Frustrating spins 1/2 on a 12-site fragment of the face-centred cubic lattice

All 12 sites have spin s = 1/2. H = Σ J Sᵢ·Sⱼ over 21 bonds:
J = 2 on 1–4, 3–4, 3–5, 4–9, 6–11, 8–11, 8–12, 9–11
J = 1 on 2–5, 5–10, 7–12, 10–12
J = x on 1–3, 2–3, 3–8, 3–9, 3–10, 6–8, 7–8, 8–9, 8–10
As x rises from 0, bound the first point x* at which the ground state's total spin changes.

Bounds are rounded outwards (lower ones down, upper ones up), and the intercepts and slopes of the states' lines are rounded up. Percentages come from the printed bounds.

Write H = A + xB. For x ≤ 0, Lieb–Mattis applies to the sublattices {1,2,3,6…10} and {4,5,11,12}, of spins 8×1/2 = 4 and 4×1/2 = 2, so S = 2. Let E be the lowest energy with S = 2, and F that of the other 6 sectors. Certified diagonalization (<0.1 s) gives, at x = 0:
S | multiplets | energy ≥ | slope ⟨B⟩ ≤
0 | 132 | −7.496 | 0.595
1 | 297 | −7.826 | 1.275
2 | 275 | −8.078 | 1.698
3 | 154 | −5.983 | 1.666
4 | 54 | −3.409 | 1.608
5 | 11 | 0.457 | 2.097
The one sector left out has energy ≥ 4.999.

Split B into solvable pieces, with S(…) summing spins:
  0.5 S₃·S(1,2,8,9,10) ≥ −0.5×(1/2)×(5/2 + 1) = −0.875; likewise S₈·S(3,6,7,9,10)
  0.5 S₃·S(1,2,9,10) ≥ −0.5×(1/2)×(2 + 1) = −0.75; likewise S₈·S(6,7,9,10)
Pairs in several pieces get their full J: 2×0.5 = 1 on 1–3, 2–3, 3–8, 3–9, 3–10 (and pairs equivalent by symmetry). So B ≥ −2×0.875 − 2×0.75 = −3.25. By Weyl, F ≥ −7.826 − 3.25x while E's state at x = 0 gives E ≤ −8.077 + 1.698x, so x* ≥ 0.251/4.948 ≥ 0.0507.

E and F are concave, so they lie above their chords and below their states' lines ⟨A⟩ + x⟨B⟩. The spin holds while one of E's lines is under F's chords, and has changed once one of F's lines is under E's chords. A coarse scan first finds the spin changed at x = 1, so start there.
x = 1: E ≥ −7.092 with line −6.884 − 0.206x, and F ≥ −7.352 (S = 1) with line −6.387 − 0.963x.
  −8.077 + 1.698x minus F's chord is −0.251 at 0 and 0.973 at 1, so x* ≥ 1×0.251/1.224 ≥ 0.20.
  −6.387 − 0.963x minus E's chord is 1.691 at 0 and −0.258 at 1, so x* ≤ 1×1.691/1.949 ≤ 0.87.
x = 0.5: E ≥ −7.345 with line −7.908 + 1.128x, and F ≥ −7.295 (S = 1) with line −7.676 + 0.765x.
  [0, 0.5] is safe: at worst, at 0.5, −7.344 < −7.295.
  −7.908 + 1.128x minus F's chord is −0.049 at 0.5 and 0.572 at 1, so x* ≥ 0.5 + 0.5×0.049/0.621 ≥ 0.53.
  −6.387 − 0.963x minus E's chord is 0.4765 at 0.5 and −0.258 at 1, so x* ≤ 0.5 + 0.5×0.4765/0.7345 ≤ 0.83.
x = 0.7: E ≥ −7.163 with line −7.63 + 0.669x, and F ≥ −7.19 (S = 1) with line −7.316 + 0.182x.
  −7.908 + 1.128x minus F's chord is −0.049 at 0.5 and 0.0716 at 0.7, so x* ≥ 0.5 + 0.2×0.049/0.1206 ≥ 0.581.
  −7.316 + 0.182x minus E's chord is 0.12 at 0.5 and −0.0256 at 0.7, so x* ≤ 0.5 + 0.2×0.12/0.1456 ≤ 0.665.
x = 0.6: E ≥ −7.243 with line −7.792 + 0.918x, and F ≥ −7.229 (S = 1) with line −7.558 + 0.551x.
  [0.5, 0.6] is safe: at worst, at 0.6, −7.241 < −7.229.
  −7.792 + 0.918x minus F's chord is −0.0122 at 0.6 and 0.0406 at 0.7, so x* ≥ 0.6 + 0.1×0.0122/0.0528 ≥ 0.623.
  −7.316 + 0.182x minus E's chord is 0.0362 at 0.6 and −0.0256 at 0.7, so x* ≤ 0.6 + 0.1×0.0362/0.0618 ≤ 0.659.
x = 0.65: E ≥ −7.1992 with line −7.7176 + 0.7977x, and F ≥ −7.2042 (S = 1) with line −7.4615 + 0.396x.
  −7.7176 + 0.7977x minus F's chord is −0.00998 at 0.6 and 0.005105 at 0.65, so x* ≥ 0.6 + 0.05×0.00998/0.015085 ≥ 0.6330.
  −7.4615 + 0.396x minus E's chord is 0.0191 at 0.6 and −0.0049 at 0.65, so x* ≤ 0.6 + 0.05×0.0191/0.024 ≤ 0.6398.
x = 0.635: E ≥ −7.2115 with line −7.7414 + 0.8347x, and F ≥ −7.2106 (S = 1) with line −7.4946 + 0.4475x.
  [0.6, 0.635] is safe: at worst, at 0.635, −7.2113 < −7.2106.
  −7.7414 + 0.8347x minus F's chord is −0.0007655 at 0.635 and 0.005355 at 0.65, so x* ≥ 0.635 + 0.015×0.0007655/0.0061205 ≥ 0.6368.
  −7.4946 + 0.4475x minus E's chord is 0.0010625 at 0.635 and −0.004525 at 0.65, so x* ≤ 0.635 + 0.015×0.0010625/0.0055875 ≤ 0.6379.

So 0.6368 ≤ x* ≤ 0.6379. The width is 0.17% of the lower end, and Weyl's bound reached 8.0% of that end. To first order in x, S = 0 would cross at (−7.496 + 8.078)/(1.698 − 0.595) ≈ 0.528. Classical spins start to cant near 0.365. Further diagonalization finds a ground state with S = 1 at x = 0.64, 1 and 1.5; S = 0 at x = 2, 3, 5 and 10.